Weighted cluster bounds for the Hubbard model on a chain with four-rings and four sites per cell at n = 1

Spin-½ electrons move on an infinite one-dimensional lattice with sites A, B, C and D in each cell. Each cell's bonds, with the far end's cell offset in brackets, are of four types:
  α: A–D
  β: B–D, C–D
  γ: A–A(1)
  δ: D–D(1)
Coordination numbers are 3 for A, 1 for B and C, and 5 for D.

  H = −Σ_bonds t T_ij + Σ_sites (U/2) q_i²,

with T_ij = Σ_σ (c†_iσ c_jσ + h.c.) and q_i = n_i − 1. Here t = 1 and U = 2. There is n = 1 electron per site, and e is the ground-state energy per site. How well do clusters of 2 to 8 sites, and stars, bound e from below?

Bounds are rounded outwards (lower ones down, upper ones up), and levels are rounded down unless marked “about”. Unless stated otherwise, gaps and percentages come from the printed numbers.

Single bonds. Sharing each site's terms equally among its bonds writes H as a sum of two-site operators h.
  α, 1 per cell (1 = A, 2 = D): h = −T_12 + (1/3) q_1² + 0.2 q_2². With N = 0 to 4 electrons the lowest levels are 8/15, 4/15 − (1/15)√226 ≥ −0.7356, 4/15 − (2/15)√229 ≥ −1.7511, 4/15 − (1/15)√226 ≥ −0.7356 and 8/15.
  β, 2 per cell (1 = B, 2 = D): h = −T_12 + q_1² + 0.2 q_2². The levels are 1.2, 0.6 − 0.2√29 ≥ −0.4771, 0.6 − 0.2√109 ≥ −1.4881, 0.6 − 0.2√29 ≥ −0.4771 and 1.2.
  γ, 1 per cell (1 = A, 2 = A): h = −T_12 + (1/3)(q_1² + q_2²). The levels are 2/3, −2/3, 1/3 − (1/3)√37 ≥ −1.6943, −2/3 and 2/3.
  δ, 1 per cell (1 = D, 2 = D): h = −T_12 + 0.2(q_1² + q_2²). The levels are 0.4, −0.8, 0.2 − 0.2√101 ≥ −1.8100, −0.8 and 0.4.
The minima add, so e ≥ [−1.7511 + 2 × (−1.4881) − 1.6943 − 1.81]/4 = −2.0579.

Stars. Give each site its own terms and half of each of its bonds. Its neighbours then enter through a single orbital 2, with hopping ½√(Σt²).
  A: Σt² = 3 × 1², so h = −√0.75 T_12 + q_1², with lowest levels 1, −0.5, 0.5 − 0.5√13 ≥ −1.3028, −0.5 and 1 for N = 0 to 4.
  B and C: Σt² = 1², so h = −0.5 T_12 + q_1², with lowest levels 1, 0.5 − 0.5√2 ≥ −0.2072, 0.5 − 0.5√5 ≥ −0.6181, 0.5 − 0.5√2 ≥ −0.2072 and 1 for N = 0 to 4.
  D: Σt² = 5 × 1², so h = −√1.25 T_12 + q_1², with lowest levels 1, 0.5 − 0.5√6 ≥ −0.7248, 0.5 − 0.5√21 ≥ −1.7913, 0.5 − 0.5√6 ≥ −0.7248 and 1 for N = 0 to 4.
So e ≥ [−1.3028 + 2 × (−0.6181) − 1.7913]/4 ≥ −1.0826.

Upper bounds come from trial states. Uncorrelated sites, filled at random so as to minimize just the on-site terms, have energy 0. A Hartree–Fock state in a doubled cell (local spins up to 0.37, hardly any net spin) gives e ≤ −0.7841. Matrix-product states of bond dimension 16, 40 and 100 give e ≤ −0.7958, −0.8137 and −0.8196. A gap is the distance from a lower bound to −0.8196, relative to the energy 0.8196 gained over the uncorrelated sites.

Anderson's clusters. Averaging a ground state over the lattice's symmetries keeps its energy and gives equivalent terms equal means. The equivalent sites are B ~ C. So if a cluster operator h has the same total coefficient, for each type of term, as one cell of H, then 4e = ⟨h⟩, which is at least the lowest level λ of h over all sectors of particle number and Sᶻ. Particle–hole symmetry makes a chemical potential unnecessary. A cluster's means refer to the lowest state of h, or to a mixture if there are several. Several clusters (I, II, …) may share h, and then their λ add. In equal sharing, each of them counts once for every symmetric copy that it has per cell. The table gives the lower bound on e when each total is shared equally, and when the shares are optimized. Sites are named by position, so B1 is site B of cell 1.
row | sites | shape | bonds | largest sector | equal weights | optimized | gap | seconds
(a) | A0 B0 D0; A0 D0 A1; A0 D0 D1 | path; path; path | 1α 1β; 1α 1γ; 1α 1δ | 9 | −1.6971 | −1.6228 | 98% | 0.2
(b) | A0 B0 D0; B0 D0 D1; A0 A1 A2 | path; path; path | 1α 1β; 1β 1δ; 2γ | 9 | −1.4395 | −1.3975 | 71% | 0.2
(c) | A0 D0 A1 D1; A0 B0 C0 D0 | 4-ring; star | 2α 1γ 1δ; 1α 2β | 36 | −1.3835 | −1.3317 | 62% | 0.2
(d) | A0 B0 D0 A1; B0 C0 D0 D1 | path; star | 1α 1β 1γ; 2β 1δ | 36 | −1.3755 | −1.2292 | 50% | 0.2
(e) | A0 B0 D0 A1 D1 | 4-ring, one dangling site | 2α 1β 1γ 1δ | 100 | −1.2761 | −1.2389 | 51% | 0.2
(f) | A0 B0 C0 D0 A1 D1 | 4-ring, two dangling sites | 2α 2β 1γ 1δ | 400 | −1.0843 | −1.0550 | 29% | 0.4
(g) | A0 D0 A1 B1 D1 A2 | 4-ring, two dangling sites | 2α 1β 2γ 1δ | 400 | −1.2472 | −1.1370 | 39% | 0.4
(h) | A0 D0 A1 B1 D1 A2 D2 | two 4-rings, one dangling site | 3α 1β 2γ 2δ | 1225 | −1.2051 | −1.0817 | 32% | 1
(i) | A0 D0 A1 B1 C1 D1 D2 | 4-ring, three dangling sites | 2α 2β 1γ 2δ | 1225 | −1.0496 | −0.9918 | 21% | 1
(j) | A0 D0 A1 B1 C1 D1 A2 D2 | two 4-rings, two dangling sites | 3α 2β 2γ 2δ | 4900 | −0.9987 | −0.9014 | 10% | 5
With equal weights (h) loses to some smaller cluster. Optimized, (i) with 7 sites beats every equal-weight row. At equal size, optimized (i) beats (h) despite having fewer bonds.

Number the sites as listed, from 1. Row (a) has bonds α 13, β 23 in I, α 12, γ 13 in II and α 12, δ 23 in III. Its optimized weights round to
  h on I = −0.47 T_13 − 2 T_23 − 0.01 q_1² + 2 q_2² + 0.05 q_3².
  h on II = −0.27 T_12 − T_13 + 0.66 q_1² + 0.35 q_3².
  h on III = −0.26 T_12 − T_23 + 0.62 q_2² + 0.33 q_3².
With 0, 1, 2, … electrons the lowest levels are about 2.04, −1.23, −3.225, −3.222, −3.225, −1.23, 2.04 on I; 1.01, −0.53, −1.624, −1.625, −1.624, −0.53, 1.01 on II; 0.95, −0.56, −1.643, −1.644, −1.643, −0.56, 0.95 on III. The proved minima give e ≥ [−3.2248 − 1.6254 − 1.6438]/4 = −1.6235. A separate certificate, not shown, has less rounded coefficients, and its own minima over all particle numbers give −1.6228.

Row (d) has bonds α 13, β 23, γ 14 in I and β 13 23, δ 34 in II. Its optimized weights round to
  h on I = −T_13 − T_14 + 1.04 q_1² − 0.04 q_4² + 0.04 q_3².
  h on II = −2(T_13 + T_23)/2 − T_34 + 2(q_1² + q_2²)/2 + 1.35 q_3² − 0.39 q_4².
The levels are about 1.04, −0.99, −2.356, −2.356, −2.356, −2.356, −2.356, −0.99, 1.04 on I; 2.96, 0.17, −1.89, −2.562, −2.560, −2.562, −1.89, 0.17, 2.96 on II. The proved minima give e ≥ [−2.3564 − 2.5619]/4 ≥ −1.2296. A separate certificate with less rounded coefficients gives −1.2292.

Row (f) has bonds α 14 56, β 24 34, γ 15, δ 46. Its optimized weights round to
  h = −0.62 T_14 − 0.38 T_56 − 2(T_24 + T_34)/2 − T_15 − T_46 + 0.48 q_1² + 0.52 q_5² + 2(q_2² + q_3²)/2 + 1.21 q_4² − 0.21 q_6².
The levels are about 4.00, 1.14, −1.16, −2.53, −3.61, −4.221, −4.219, −4.221, −3.61, −2.53, −1.16, 1.14, 4.00. The proved minimum gives e ≥ −4.2211/4 ≥ −1.0553. A separate certificate with less rounded coefficients gives −1.0550.

Row (j) has bonds α 12 36 78, β 46 56, γ 13 37, δ 26 68. In its certificate, h is the sum over rows of the coefficient times the average of the operators.
operators | equal share | mean at equal shares (uncertified) | optimized coefficient, rounded
T_ij on α bonds, total −1:
  T_12, T_78 | 2/3 | 1.17 | −0.09
  T_36 | 1/3 | 0.16 | −0.91
q_i² on A, total 1:
  q_1², q_7² | 2/3 | 0.37 | 0.26
  q_3² | 1/3 | 0.39 | 0.74
q_i² on D, total 1:
  q_2², q_8² | 2/3 | 0.28 | −0.03
  q_6² | 1/3 | 0.43 | 1.03
The terms that leave no choice add −2(T_46 + T_56)/2 − (T_13 + T_37)/2 − (T_26 + T_68)/2 + 2(q_4² + q_5²)/2.
The levels are about 4.00, 1.22, −1.07, −2.09, −2.85, −3.42, −3.51, −3.577, −3.605, −3.577, −3.51, −3.42, −2.85, −2.09, −1.07, 1.22, 4.00. The proved minimum gives e ≥ −3.6055/4 ≥ −0.9014. Equal weights let ⟨T_12⟩ exceed ⟨T_36⟩ by 1.01, and the optimum brings both to about 0.72.

Reweighting (j) gains 0.0973, or 54% of its gap at equal weights. By the unrounded bounds of separate runs, reweighting only T_ij gives 56% of that gain and only q_i² gives 11%.

The gap 0.0818 of (j) splits among the terms of H by the difference of their uncertified means:
term | coefficient per site | mean in the bound | in the best trial state | part of the gap
T_ij on α bonds | −0.25 | 0.7162 | 0.6110 | 0.0263
T_ij on β bonds | −0.5 | 1.0322 | 1.1223 | −0.0451
T_ij on γ bonds | −0.25 | 1.2691 | 1.0638 | 0.0513
T_ij on δ bonds | −0.25 | 0.7170 | 0.5236 | 0.0484
q_i² on A | 0.25 | 0.3889 | 0.3645 | −0.0061
q_i² on B and C | 0.5 | 0.1854 | 0.2031 | 0.0089
q_i² on D | 0.25 | 0.4015 | 0.3938 | −0.0019

Result: −0.9014 ≤ e ≤ −0.8196, a gap of 10%. The lower bound comes from row (j), as worked above. The best mean-field energy found, −0.7841, is too high by 0.0355 to 0.1173.